Raising a lower bound with T1 and T2 operators, a few at a time: one C–C σ and one π bond of propiolic acid

Propiolic acid (C₃H₂O₂, SMILES C#CC(=O)O, with its heavy atoms numbered from the left). Bond lengths in Å: C1–C2 1.20. We keep 4 electrons in 4 atom-centred combinations of RHF/6-31G* orbitals, and freeze the other 32. They are 1 = sp(C1→C2), 2 = sp(C2→C1), 3 = p(C1), 4 = p(C2).

Let a_p and b_p remove an up and a down electron from orbital p, and E_pq = a_p†a_q + b_p†b_q. Then H = Σ h_pq E_pq + ½ Σ (pq|rs) (E_pq E_rs − δ_qr E_ps) is defined by these rounded integrals, with h_pq = h_qp and (pq|rs) = (qp|rs) = (rs|pq). Any others are set to zero. That can drop small repulsion integrals, apart from their mean field, which we add to h. With that and the rounding, this H is only a model of the active space. Energies are in millihartree.
h11 = −1977, h22 = −1979, h33 = −1756, h44 = −1771, h12 = −842, h13 = −1, h14 = −1, h23 = −1, h24 = 3, h34 = −178
(11|11) = 882, (11|22) = 609, (11|33) = 649, (11|44) = 451, (22|22) = 881, (22|33) = 444, (22|44) = 663, (33|33) = 624, (33|44) = 361, (44|44) = 648
(12|12) = 14, (13|13) = 95, (14|14) = 4, (23|23) = 4, (24|24) = 97, (34|34) = 7
(11|12) = 6, (22|12) = 2, (22|34) = −3, (33|12) = −5, (33|34) = −9, (44|12) = −8, (44|34) = −10
(12|34) = 7, (13|14) = 10, (13|23) = 8, (13|24) = 32, (14|23) = 3, (14|24) = 6, (23|24) = 9

E₀ is the lowest energy of this finite-basis H for 4 electrons with total spin 0. ⟨H⟩ is linear in the moments γ_pq = ⟨E_pq⟩ and Γ(pq|rs) = ⟨E_pq E_rs⟩ − δ_qr γ_ps, the spin-free one- and two-electron reduced density matrices (RDMs). As H is real, we can take the state to be real, with γ_pq = γ_qp and Γ(pq|rs) = Γ(rs|pq) = Γ(qp|sr). Minimizing ⟨H⟩ over all values of the moments that meet a chosen set of necessary conditions is a semidefinite program, and gives a lower bound (the variational 2-RDM method, or bootstrap).

Our operators are the excitations E_pq, the triplet excitations M_pq = √6 b_p†a_q, the singlet pairs S_pq = b_q a_p + b_p a_q, the triplet pairs T_pq = √6 a_q a_p, the hole pairs S† and T†, and c_p = √2 a_p and c†. The square roots only clear fractions. Averaging a state over all directions of its spin leaves γ and Γ unchanged, so we always do so, for trial states too. Then γ and Γ determine the averages of our operators' products, through ⟨a_p†a_q⟩ = γ_pq/2, ⟨a_p†b_r†b_s a_q⟩ = [2Γ(pq|rs) + Γ(ps|rq)]/6 and ⟨a_p†a_r†a_s a_q⟩ = [Γ(pq|rs) − Γ(ps|rq)]/6, and the same with a and b exchanged.

The N-representability conditions that we impose are:
- Sum rules, two for the number of electrons and one for the total spin: Σ γ_pp = 4, Σ_r Γ(pq|rr) = 3γ_pq and Σ_r Γ(pr|rq) = 0.
- The square O†O has ⟨O†O⟩ ≥ 0 for every real combination O of the operators in a chosen basis, so that their moment matrix ⟨A†B⟩ is positive semidefinite. It has a block for each type of operator, and the constant 1 counts as type E. Complete blocks give the P (S, T), Q (S†, T†) and G (E, M) conditions.

For a cubic operator O, the three-body terms cancel in the anticommutator {O†, O} = O†O + OO†, which we take as its square. So ⟨{O†, O}⟩ ≥ 0 is one more condition on the same moments (Erdahl). Cubic operators in the basis get blocks of their own, with entries ⟨{A†, B}⟩. The blocks Ec and Ma hold the products E_pq c_r (spin 1/2) and M_pq a_r (spin 3/2), and if complete they give the T2 condition. Sc and Ta hold S_pq c_r (spin 1/2) and T_pq a_r (spin 3/2), and give T1. Not all are independent, as S_pq c_r + S_qr c_p + S_rp c_q = 0.

This H is small enough to diagonalize, so we do that first. To make a trial state, we take the main kets of the exact lowest state, and optimize and round their amplitudes. This trial state, which we don't normalize, gives an upper bound. In its kets, pq creates the singlet pair a_p†b_q† + a_q†b_p†, and pp creates a_p†b_p†.
ψ = 500|12 34⟩ + 447|22 34⟩ + 445|11 34⟩ + 390|22 33⟩ + 370|11 44⟩ + 360|12 33⟩ + 344|12 44⟩ + 284|11 33⟩ + 274|22 44⟩ + 33|13 24⟩ − 20|11 22⟩ − 19|33 44⟩ − 2|14 33⟩ − |24 33⟩
Its energy is U ≈ −6274.480, and its correlation energy, counted from the determinant of its most occupied natural orbitals, is 40. The orbitals hold 1.00, 1.00, 1.02 and 0.98 electrons. By the gap we mean U minus the lower bound, and by a gain or loss a rise or fall of the lower bound. We also use E₀ to judge our progress and decide when to stop.

We start with every linear and quadratic operator in the basis. The bound is then −6275.116.

At each step we look for single operators or small groups that would rule out the current minimizer, and shortlist them, mainly by cheap estimates that use ψ. We try each candidate by solving again, and keep the one that raises the bound most per operator. Those that we show or work through are picked afterwards: the winner, and a sample that favours large gains and violations. Choices are made before rounding, and ties or very near ties are broken arbitrarily. Gains, losses and computed bounds follow from the rounded gaps, so a very small gain or loss shows as zero. Moments, matrix entries, weights and other diagnostics are each rounded from unrounded values, so they can disagree in the last digits, or show as zero when small. Numbers are computed in floating point unless they are called proved. Proved bounds are rounded outwards, and the windows between them come from the printed numbers, as do percentages. By the minimizer we mean the optimal moments, taken near their analytic centre if they aren't unique.

The dual solution is a certificate: it writes ⟨H⟩ as the bound plus nonnegative terms, such as weighted squares. A term's slack is its value in ψ, so the slacks add up to the gap and show where the bound, or ψ, falls short. In a tight certificate, an operator's square can therefore have a large weight only if the operator nearly annihilates ψ. A certificate's split into squares isn't unique, so squares that we quote in different places can come from different splits. If a square averages to −v at the minimizer, forcing it up to zero should raise the bound by about kv²/2, where k is its stiffness. A new operator often gains more than that, since it allows other squares too. One extra solve gives the stiffness of every square: 1/k = gᵀ(∇²Φ)⁻¹g, where g is the gradient of that average with respect to the independent moments, and Φ = −μ Σ log det is the interior-point solver's barrier, summed over the blocks and scalar inequalities, at the central path's point with μ = gap/200.

Step 1. The gap is 0.636. We try 23 candidates, and show 6.
Terms with most slack, taking at most one from each block: the square of E33 + 0.58 E11 − 0.34 E34 − 1.48 + … with weight 321 has 0.20; the square of T12 + 0.99 T34 + … with weight 63 has 0.05; the square of T34† + 0.99 T12† + … with weight 63 has 0.05.
add | lowest eigenvector of the enlarged matrix | eigenvalue −v | eigenvector's square in ψ | k | kv²/2 | gain
E13c4, E14c3, E23c3, E24c4 | 0.7 E24c4 + 0.5 E14c3 − 0.4 E23c3 − 0.3 E13c4 | −0.0033 | 0.0013 | 8800 | 0.048 | 0.067
M11a2, M13a4 | 0.9 M13a4 + 0.4 M11a2 | −0.00083 | 0.00013 | 320000 | 0.11 | 0.087
M21a2, M23a4 | 0.9 M23a4 + 0.4 M21a2 | −0.00083 | 0.00013 | 320000 | 0.11 | 0.086
M21a2, M31a3, M32a4, M41a3, M42a3 | 0.7 M42a3 − 0.5 M21a2 + 0.4 M32a4 + 0.3 M31a3 + … | −0.0074 | 0.00060 | 2100 | 0.057 | 0.245
M22a4, M31a2 | M31a2 − 0.02 M22a4 | −0.00065 | 0.00064 | 330000 | 0.070 | 0.040
S23c4, S33c1, S44c1, S44c2 | 0.7 S44c1 + 0.6 S23c4 − 0.4 S33c1 + 0.03 S44c2 | −0.0079 | 0.0014 | 1700 | 0.053 | 0.195
We keep M21a2, M31a3, M32a4, M41a3 and M42a3. To see why M42a3 and M31a3 go together, note that M42a3|22 33⟩ = −M31a3|12 34⟩. These kets have amplitudes 390 and 500 in ψ, so they cancel in M42a3 + 0.78 M31a3. Its square averages to 0.001 in ψ, against 1.2 for M42a3 alone. The new certificate has M31a3 in the square of M42a3 + 0.57 M31a3 − 0.46 M21a2 + 0.27 M32a4 + …, with weight 40, and its cross terms with M31a3 supply 12 of the coefficient 14 of Γ(12|34) in ⟨H⟩.

Step 2. The gap is 0.391. We try 25 candidates, and show 6.
Slack in each block or other part of the certificate, leaving out any that rounds to zero: E 0.226, M 0.076, S 0.008, S† 0.007, T 0.035, T† 0.035, Ma 0.004.
Terms with most slack: the square of E22 − 0.96 E11 − 0.88 E21 + 0.86 E12 + … with weight 199 has 0.12; the square of M14 − 0.95 M23 + 0.94 M24 − 0.89 M13 + … with weight 22 has 0.07.
(a) The minimizer has Γ(13|24) = 0.0103 (0.0127 in ψ; coefficient 64 in ⟨H⟩, counting every term with this moment). For A = M23a4 and B = M21a2,
⟨{A†, A}⟩ = 3γ22 − 2Γ(22|33) − 2Γ(22|44) − Γ(23|32) − Γ(24|42) + Γ(33|44) − Γ(34|43) = 0.0001
⟨{A†, B}⟩ = Γ(13|24) − Γ(14|23) = −0.0026, ⟨{B†, B}⟩ = 3γ22 − Γ(11|22) − 2Γ(12|21) − 3Γ(22|22) = 0.005
So O = A + 0.4B has ⟨{O†, O}⟩ = −0.0012, against 0.00019 in ψ.
Adding M23a4 would give the enlarged matrix the lowest eigenvalue −0.0016, whose eigenvector's square has stiffness 32000, which suggests a gain of 0.041. It gains 0.165.
(b) The minimizer has Γ(14|41) = −0.4745 (−0.4772 in ψ; coefficient 4 in ⟨H⟩). For A = M13a4, B = M31a4 and C = M41a3,
⟨{A†, A}⟩ = 3γ11 − 2Γ(11|33) − 2Γ(11|44) − Γ(13|31) − Γ(14|41) + Γ(33|44) − Γ(34|43) = 0.0001
⟨{A†, B}⟩ = −3Γ(13|13) = 0.0281, ⟨{B†, B}⟩ = 3γ33 − 2Γ(11|33) + Γ(11|44) − Γ(13|31) − Γ(14|41) − 2Γ(33|44) − Γ(34|43) = 1.196
⟨{A†, C}⟩ = 3Γ(14|14) = −0.0191, ⟨{B†, C}⟩ = −3Γ(34|34) = −1.025, ⟨{C†, C}⟩ = 3γ44 + Γ(11|33) − 2Γ(11|44) − Γ(13|31) − Γ(14|41) − 2Γ(33|44) − Γ(34|43) = 0.901
So O = A − 0.2B − 0.2C has ⟨{O†, O}⟩ = −0.0016, against 0.00008 in ψ.
Adding M13a4 and M31a4 would give eigenvalue −0.0018 and stiffness 15000, so we expect 0.024. They gain 0.034, and separately they gain 0.005 and 0.005.
(c) The minimizer has Γ(22|22) = 0.4666 (0.4689 in ψ). For A = S22c1 and B = S23c4,
⟨{A†, A}⟩ = 8 − 4γ11 − 8γ22 + 4Γ(11|22) + 4Γ(22|22) = 0.0001
⟨{A†, B}⟩ = 2Γ(14|23) = 0.026, ⟨{B†, B}⟩ = 4 − 2γ22 − 2γ33 − 2γ44 + 2Γ(22|33) + Γ(22|44) + 2Γ(23|32) + Γ(33|44) = 0.73
So O = A − 0.04B has ⟨{O†, O}⟩ = −0.00081, against 0.0010 in ψ.
Adding S22c1 and S23c4 would give eigenvalue −0.00082 and stiffness 180000, so we expect 0.061. They gain 0.031, though neither helps alone.
Gains from other candidates: M11a2 → 0.001; M12a3 → 0.010; S22c1 and S44c1 → 0.027.
We keep M23a4, which takes two electrons from p(C1) and p(C2) and puts one into sp(C2→C1). The new certificate has M23a4 in the square of M23a4 + 0.84 M21a2 + 0.19 M42a3 + 0.19 M31a3 + …, with weight 160.

Step 3. The gap is 0.226. We try 23 candidates, and show 11.
Terms with most slack: the square of E11 + 0.63 E21 − 0.61 E12 − 1.19 + … with weight 405 has 0.09; the square of M32 − 0.98 M41 − 0.93 M31 + 0.93 M42 + … with weight 13 has 0.035.
For A = M13a4, B = M31a4, C = M41a3 and D = M42a4,
⟨{A†, A}⟩ = 3γ11 − 2Γ(11|33) − 2Γ(11|44) − Γ(13|31) − Γ(14|41) + Γ(33|44) − Γ(34|43) = 0.0014
⟨{A†, B}⟩ = −3Γ(13|13) = 0.0335, ⟨{B†, B}⟩ = 3γ33 − 2Γ(11|33) + Γ(11|44) − Γ(13|31) − Γ(14|41) − 2Γ(33|44) − Γ(34|43) = 1.2032
⟨{A†, C}⟩ = 3Γ(14|14) = −0.0225, ⟨{B†, C}⟩ = −3Γ(34|34) = −1.0280, ⟨{C†, C}⟩ = 3γ44 + Γ(11|33) − 2Γ(11|44) − Γ(13|31) − Γ(14|41) − 2Γ(33|44) − Γ(34|43) = 0.900
⟨{A†, D}⟩ = −Γ(13|24) − 2Γ(14|23) = −0.0427, ⟨{B†, D}⟩ = −2Γ(12|43) − Γ(13|42) = −1.5563, ⟨{C†, D}⟩ = Γ(12|34) − Γ(14|32) = 1.327, ⟨{D†, D}⟩ = 3γ44 − Γ(22|44) − 2Γ(24|42) − 3Γ(44|44) = 2.015
So O = A − 0.51B − 0.27C − 0.2D has ⟨{O†, O}⟩ = −0.0017, against 0.00045 in ψ.
Adding M13a4, M31a4 and M42a4 would give eigenvalue −0.0024 and stiffness 7100, so we expect 0.020. They gain 0.070, and separately they gain 0.012, 0.011 and 0.009.
Other candidates:
add | eigenvector | −v | in ψ | k | kv²/2 | gain
M11a2, M13a4, M31a4 | 0.5 M13a4 − 0.5 M42a3 − 0.4 M11a2 − 0.3 M31a3 + … | −0.0025 | 0.00017 | 6500 | 0.020 | 0.065
M11a2, M42a4 | 0.6 M11a2 + 0.6 M42a3 + 0.4 M31a3 + 0.2 M41a3 + … | −0.0018 | 0.00011 | 8600 | 0.014 | 0.036
M11a3 | 0.6 M21a2 + 0.6 M23a4 − 0.4 M42a3 + 0.016 M11a3 + … | −0.00043 | 0.00038 | 75000 | 0.007 | 0.013
M12a3 | 0.6 M23a4 + 0.5 M42a3 − 0.5 M21a2 + 0.013 M12a3 + … | −0.00024 | 0.00020 | 360000 | 0.010 | 0.016
M13a4, M31a4 | 0.7 M13a4 − 0.4 M42a3 − 0.3 M31a3 + 0.3 M23a4 + … | −0.0020 | 0.00038 | 9200 | 0.018 | 0.062
M13a4, M42a4 | 0.7 M13a4 − 0.5 M42a3 − 0.3 M31a3 − 0.2 M41a3 + … | −0.0014 | 0.00023 | 15000 | 0.015 | 0.054
M21a4 | 0.7 M21a2 + 0.6 M23a4 − 0.4 M42a3 − 0.017 M21a4 + … | −0.00043 | 0.00037 | 76000 | 0.007 | 0.013
M22a4 | 0.6 M23a4 − 0.5 M21a2 + 0.5 M42a3 − 0.012 M22a4 + … | −0.00022 | 0.00018 | 450000 | 0.011 | 0.016
M31a2 | 0.5 M42a3 + 0.5 M23a4 − 0.5 M21a2 − 0.3 M31a2 + … | −0.00017 | 0.00019 | 24000 | <0.001 | 0.002
S11c2, S33c2, S44c2 | 0.9 S11c2 − 0.2 S44c2 + 0.2 S33c2 | −0.0014 | 0.00024 | 14000 | 0.014 | 0.028
We keep M13a4 and M31a4.

Step 4. The gap is 0.164. We try 22 candidates.
Slack by part: E 0.120, M 0.009, S 0.006, S† 0.024, Ma 0.005.
As a check, we then solve for each operator not yet in block Ma, with these gains: M11a2 → 0.003; M11a3 → 0.009; M11a4 → 0.030; M12a3 → 0.030; M12a4 → 0.008; M21a3 → 0.029; M21a4 → 0.009; M22a3 → 0.009; M22a4 → 0.030; M31a2 → 0.004; M32a3 → 0.006; M33a4 → 0.008; M41a2 → 0.003; M41a4 → 0.000; M42a4 → 0.008; M43a4 → 0.002.
The best of these is also the best of our candidates. We keep M22a4, which takes two electrons from sp(C2→C1) and p(C2) and puts one into sp(C2→C1).

Step 5. The gap is 0.134. We try 22 candidates, and show 7.
Terms with most slack: the square of E11 + 0.8 E21 − 0.79 E12 − 0.76 + … with weight 284 has 0.070; the square of S13† + S24† + 0.89 S14† + 0.88 S23† + … with weight 82 has 0.018.
(a) For A = M11a2, B = M31a4, C = M41a3 and D = M31a3,
⟨{A†, A}⟩ = 3γ11 − 3Γ(11|11) − Γ(11|22) − 2Γ(12|21) = 0.00443
⟨{A†, B}⟩ = −Γ(12|43) − 2Γ(13|42) = −0.05441, ⟨{B†, B}⟩ = 3γ33 − 2Γ(11|33) + Γ(11|44) − Γ(13|31) − Γ(14|41) − 2Γ(33|44) − Γ(34|43) = 1.2067
⟨{A†, C}⟩ = −Γ(12|34) − 2Γ(14|32) = 0.03967, ⟨{B†, C}⟩ = −3Γ(34|34) = −1.0304, ⟨{C†, C}⟩ = 3γ44 + Γ(11|33) − 2Γ(11|44) − Γ(13|31) − Γ(14|41) − 2Γ(33|44) − Γ(34|43) = 0.9023
⟨{A†, D}⟩ = −Γ(12|33) − 2Γ(13|32) = 0.000, ⟨{B†, D}⟩ = Γ(11|34) − Γ(13|41) − 3Γ(33|34) = −0.041, ⟨{C†, D}⟩ = 3γ34 − 2Γ(11|34) − Γ(13|41) − 3Γ(33|34) = −0.026, ⟨{D†, D}⟩ = 3γ33 − Γ(11|33) − 2Γ(13|31) − 3Γ(33|33) = 2.01
So O = A + 0.32B + 0.32C + 0.01D has ⟨{O†, O}⟩ = −0.00030, against 0.000012 in ψ.
Adding M11a2 would give eigenvalue −0.00044 and stiffness 78000, so we expect 0.008. It gains 0.011.
(b) For A = S24c1, B = S14c2 and C = S11c3,
⟨{A†, A}⟩ = 4 − 2γ11 − 2γ22 − 2γ44 + Γ(11|22) + Γ(11|44) + 2Γ(22|44) + 2Γ(24|42) = 0.46944
⟨{A†, B}⟩ = −2 + γ11 + γ22 + γ44 − Γ(11|44) + Γ(12|21) − Γ(14|41) − Γ(22|44) − Γ(24|42) = 0.53205, ⟨{B†, B}⟩ = 4 − 2γ11 − 2γ22 − 2γ44 + Γ(11|22) + 2Γ(11|44) + 2Γ(14|41) + Γ(22|44) = 0.6078
⟨{A†, C}⟩ = −2Γ(12|34) − 2Γ(14|32) = −0.8316, ⟨{B†, C}⟩ = 2Γ(14|32) = −0.9109, ⟨{C†, C}⟩ = 8 − 8γ11 − 4γ33 + 4Γ(11|11) + 4Γ(11|33) = 1.650
So O = A − 0.7B + 0.12C has ⟨{O†, O}⟩ = −0.00040, against 0.000090 in ψ.
Adding S11c3, S14c2 and S24c1 would give eigenvalue −0.00027 and stiffness 68000, so we expect 0.002. They gain 0.002, though none of them helps alone.
Gains from other candidates: M11a4 → 0.000; M22a3 → 0.004; M42a4 → 0.006; M43a4 → 0.002; S13c4, S14c3 and S44c2 → 0.003.
We keep M11a2, which takes two electrons from sp(C1→C2) and sp(C2→C1) and puts one into sp(C1→C2). The new certificate has M11a2 in the square of M11a2 + 0.38 M31a4 + 0.38 M41a3 + 0.07 M31a3 + …, with weight 45, and its cross terms with M11a2 supply −6.5 of the coefficient −10 of Γ(12|33) in ⟨H⟩.

Step 6. The gap is 0.123. We try 22 candidates, and show 7.
add | eigenvector | −v | in ψ | k | kv²/2 | gain
M21a4 | 0.5 M13a4 − 0.5 M11a2 − 0.3 M21a2 + 0.01 M21a4 + … | −0.00015 | 0.00011 | 380000 | 0.004 | 0.007
M11a3 | 0.5 M13a4 − 0.5 M11a2 − 0.4 M21a2 − 0.009 M11a3 + … | −0.00014 | 0.00010 | 410000 | 0.004 | 0.007
M12a3, M22a3, M31a2 | 0.6 M31a2 + 0.5 M11a2 − 0.4 M13a4 + 0.2 M41a3 + … | −0.00036 | 0.000075 | 9300 | 0.001 | 0.008
M12a3, M31a2 | 0.7 M31a2 + 0.4 M11a2 − 0.3 M13a4 + 0.2 M41a3 + … | −0.00026 | 0.000038 | 9000 | <0.001 | 0.002
M12a3, M31a2, M42a4 | 0.7 M31a2 + 0.5 M31a4 + 0.3 M42a4 + 0.2 M11a2 + … | −0.00036 | 0.000040 | 6700 | <0.001 | 0.005
M12a4 | 0.5 M13a4 − 0.5 M11a2 − 0.3 M21a2 − 0.011 M12a4 + … | −0.00014 | 0.00010 | 420000 | 0.004 | 0.007
M22a3 | 0.5 M13a4 − 0.5 M11a2 − 0.4 M21a2 + 0.01 M22a3 + … | −0.00014 | 0.00011 | 400000 | 0.004 | 0.007
We keep M21a4, which takes two electrons from sp(C1→C2) and p(C2) and puts one into sp(C2→C1).

Step 7. The gap is 0.116. We try 22 candidates, and show 8.
add | eigenvector | −v | in ψ | k | kv²/2 | gain
M11a3, M41a2, M43a4 | 0.6 M42a3 − 0.5 M41a2 + 0.5 M43a4 + 0.3 M31a3 + … | −0.00051 | 0.000029 | 5300 | 0.001 | 0.001
M22a3, M41a2 | 0.7 M41a2 − 0.5 M42a3 − 0.3 M31a3 + 0.3 M21a2 + … | −0.00043 | 0.000034 | 6200 | 0.001 | 0.001
M22a3, M41a2, M43a4 | 0.6 M42a3 − 0.5 M41a2 + 0.5 M43a4 + 0.3 M31a3 + … | −0.00058 | 0.000031 | 4100 | 0.001 | 0.001
M22a3, M43a4 | 0.7 M43a4 + 0.6 M42a3 + 0.3 M31a3 − 0.2 M21a2 + … | −0.00042 | 0.000019 | 6200 | 0.001 | 0.001
M32a3 | 0.7 M13a4 − 0.5 M32a3 + 0.4 M31a4 − 0.2 M41a3 + … | −0.000068 | 0.000015 | 830000 | 0.002 | 0.005
M33a4 | 0.6 M11a2 − 0.5 M13a4 + 0.3 M31a4 − 0.1 M33a4 + … | −0.000035 | 0.000087 | 230000 | <0.001 | 0.000
M41a2 | 0.8 M42a3 + 0.4 M31a3 − 0.3 M41a2 − 0.3 M21a2 + … | −0.00013 | 0.00013 | 21000 | <0.001 | 0.000
M42a4 | 0.7 M13a4 + 0.5 M31a4 + 0.5 M42a4 − 0.06 M23a4 + … | −0.000069 | 0.0000055 | 230000 | 0.001 | 0.005
We keep M32a3, which takes two electrons from sp(C2→C1) and p(C1) and puts one into p(C1). Note that (M31a4)†|22 33⟩ = (M32a3)†|12 34⟩. These kets have amplitudes 390 and 500 in ψ, so they cancel in the adjoint of M31a4 − 0.78 M32a3. Its square averages to 0.002 in ψ, against 1.2 for M31a4 alone. The new certificate has M32a3 in the square of M31a4 − M32a3 + 0.99 M21a2 − 0.7 M23a4 + …, with weight 40.

With 12 operators added, the bound is −6274.591 and the gap is 0.111. We stop here, after trying one more step and undoing it, because its best candidate, M12a3, M12a4, M21a3, M22a3, M33a4, M41a2 and M43a4, found by adding many operators at once and pruning them, would gain 0.004, which is only 0.0006 per operator.

To judge what completing one block would gain, we can add up kv²/2 over the negative eigenvectors that it would have at the last minimizer:
block | lowest eigenvalue | Σ kv²/2 | gain
Ec | −0.00068 | 0.007 | 0.098
Ma | −0.00039 | 0.001 | 0.004
Sc | −0.00044 | 0.001 | 0.004
Ta | 0 | 0 | 0.000
Completing every cubic block would leave a gap of 0.013.

To see which of the first 6 choices still matter, we take each out of the final basis in turn:
operators | gain when added | loss if removed now
M21a2, M31a3, M32a4, M41a3, M42a3 | 0.245 | 0.275
M23a4 | 0.165 | 0.066
M13a4, M31a4 | 0.062 | 0.065
M22a4 | 0.030 | 0.010
M11a2 | 0.011 | 0.017
M21a4 | 0.007 | 0.010

The sum-of-squares certificate for the conditions that we chose, rounded to rational numbers and verified in exact arithmetic, proves E₀ ≥ −6274.592. These are some of its main squares:
weight | operator | slack
354 | E11 + 0.71 E21 − 0.7 E12 − 0.89 + … | 0.063
204 | S12 − 0.55 S11 − 0.54 S22 + 0.39 S34 + … | 0.004
195 | M13a4 + 0.29 M11a2 + 0.2 M42a3 + 0.15 M31a3 + … | 0.003
176 | M11a2 − 0.5 M21a2 + 0.34 M41a3 + 0.27 M31a4 + … | 0.006
67 | M23a4 − 0.76 M21a2 − 0.45 M31a4 + 0.4 M32a3 + … | 0.002
34 | M31a4 − 0.89 M32a3 − 0.78 M42a3 + 0.49 M21a2 + … | 0.001
The operator E11 − E12 takes an electron from the antibonding combination of sp(C1→C2) and sp(C2→C1), φ1 − φ2 (where φ_p is orbital p), which holds only 0.008 electrons. So its square averages to only 0.022 in ψ, against 1.5 for E11 alone.
The operator S12 − S22 takes an electron from the antibonding combination of sp(C1→C2) and sp(C2→C1), φ1 − φ2, which holds only 0.008 electrons. So its square averages to only 0.014 in ψ, against 1.1 for S12 alone.
Note that (M41a3)†|12 44⟩ = −(M31a4)†|12 33⟩. These kets have amplitudes 344 and 360 in ψ, so they cancel in the adjoint of M41a3 + 0.96 M31a4. Its square averages to 0.036 in ψ, against 0.91 for M41a3 alone.

With the trial state, we have proved −6274.592 ≤ E₀ ≤ −6274.480, a window of 0.112, or 0.28% of ψ's correlation energy. Our earlier diagonalization gave E₀ ≈ −6274.492, so the lower bound is off by 0.100 and the upper by 0.012.